Slowest relaxation of a stirred mixture of 3 species

N particles react by
2A ⇌ B + C, k = 3 forward, 6 back
A + B ⇌ A + C, k = 2 forward, 4 back
A + B ⇌ 2B, k = 2 forward, 2 back
2B ⇌ B + C, k = 1 forward, 2 back
B + C ⇌ 2C, k = 3 forward, 6 back
at rates k·nn′/N, or k·n(n − 1)/N for like reactants. Bound the master equation's least nonzero decay rate Δ, over all compositions, as N → ∞.

All bounds are rounded outwards (lower ones down, upper ones up). The percentage width comes from the printed bounds.

Write dp/dt = −Hp/N. Detailed balance holds at A:B:C = 2:2:1, so H is similar to a sum of positive terms hᵢⱼ, one for each pair of particles. Two particles: H = [[6,0,0,0,−6,0], [0,4,−4,−4,0,0], [0,−2,4,0,0,0], [0,−2,0,6,−2,0], [−6,0,0,−2,11,−12], [0,0,0,0,−3,12]] on AA,AB,AC,BB,BC,CC. So a pair term has norm at most 19.12.

Upper bounds. The fractions obey a′ = −6a² − 2ab + 2b² + 12bc, b′ = 3a² + 4ac − 3b² − 7bc + 6c², c′ = 3a² + 2ab − 4ac + b² − 5bc − 6c². Near an equilibrium, linear observables are eigenfunctions up to an error of order 1/√N, so each nonzero eigenvalue x of the linearized dynamics is at least Δ. Its matrix is minus the Jacobian. For example, by composition A:B:C,
2:2:1 has [[28,−16,−24], [−16,19,−6], [−12,−3,30]]/5, x(5x² − 77x + 276) = 0, so Δ ≤ (77 − √409)/10 ≤ 5.6777.

Lower bounds. H² sums products of pair terms that coincide (≥ 0), share one particle (T) or are disjoint (R ≥ 0). If T + tR ≥ κH for n particles and some fixed t, averaging over the n-subsets of N particles gives T + tR(n − 3)/(N − 3) ≥ κH(N − 2)/(n − 2). For large N the left side is at most H², so Δ ≥ κ/(n − 2). For n = 3, κ is the least generalized eigenvalue away from the zero mode. On the class of connected states on which H acts:
AAA,AAB,AAC,ABB,ABC,ACC,BBB,BBC,BCC,CCC: H = [[18,0,0,0,−6,0,0,0,0,0], [0,14,−8,−4,0,0,0,−12,0,0], [0,−4,14,0,0,0,0,0,−12,0], [0,−4,0,14,−6,0,−12,0,0,0], [−18,0,0,−6,19,−20,0,−4,0,0], [0,0,0,0,−5,20,0,0,0,0], [0,0,0,−4,0,0,18,−4,0,0], [0,−6,0,0,−2,0,−6,28,−16,0], [0,0,−6,0,0,0,0,−8,34,−36], [0,0,0,0,0,0,0,0,−6,36]], T = [[216,0,0,24,−120,48,0,24,0,0], [0,180,−160,−72,40,0,84,−300,216,0], [0,−80,180,8,0,0,0,132,−372,216], [72,−72,16,184,−132,96,−264,104,0,0], [−360,40,0,−132,360,−440,72,−148,48,0], [36,0,0,24,−110,272,0,12,0,0], [0,28,0,−88,24,0,252,−116,40,0], [36,−150,132,52,−74,24,−174,574,−648,504], [0,54,−186,0,12,0,30,−324,998,−1692], [0,0,18,0,0,0,0,42,−282,972]], κ = −0.003899
That proves nothing.

Lower bounds on Δ as n grows. Knabe's version uses only the n-particle gap ε and the pair term's norm, and the other columns are κ/(n − 2):
n | largest matrix | gap ε of H ≥ | Knabe (ε − 19.12)/(n − 2) | t = 0 | t = 1 | t = 100 | seconds
3 | 10 | 4.223 | none | fails (≈ −0.0039) | fails (≈ −0.0039) | fails (≈ −0.0039) | 0.01
4 | 15 | 9.007 | none | 0.951 | 2.13 | 5.642 | 0.02
5 | 21 | 15.43 | none | 1.51 | 3.48 | 5.660 | 0.03
7 | 36 | 32.8 | 2.736 | 2.07 | 5.24 | 5.6691 | 0.03
10 | 66 | 49.82 | 3.83 | 2.46 | 5.37 | 5.6727 | 0.04
15 | 136 | 78.2 | 4.54 | 2.75 | 5.48 | 5.6748 | 0.09
25 | 351 | 134.9 | 5.03 | 2.97 | 5.55 | 5.6760 | 0.7

So 5.6760 ≤ Δ ≤ 5.6777, a width of 0.030% of the upper bound. A worst state (uncertified) at n = 25, t = 100 has mean composition 39:40:21%, against 40:40:20% for the best equilibrium above.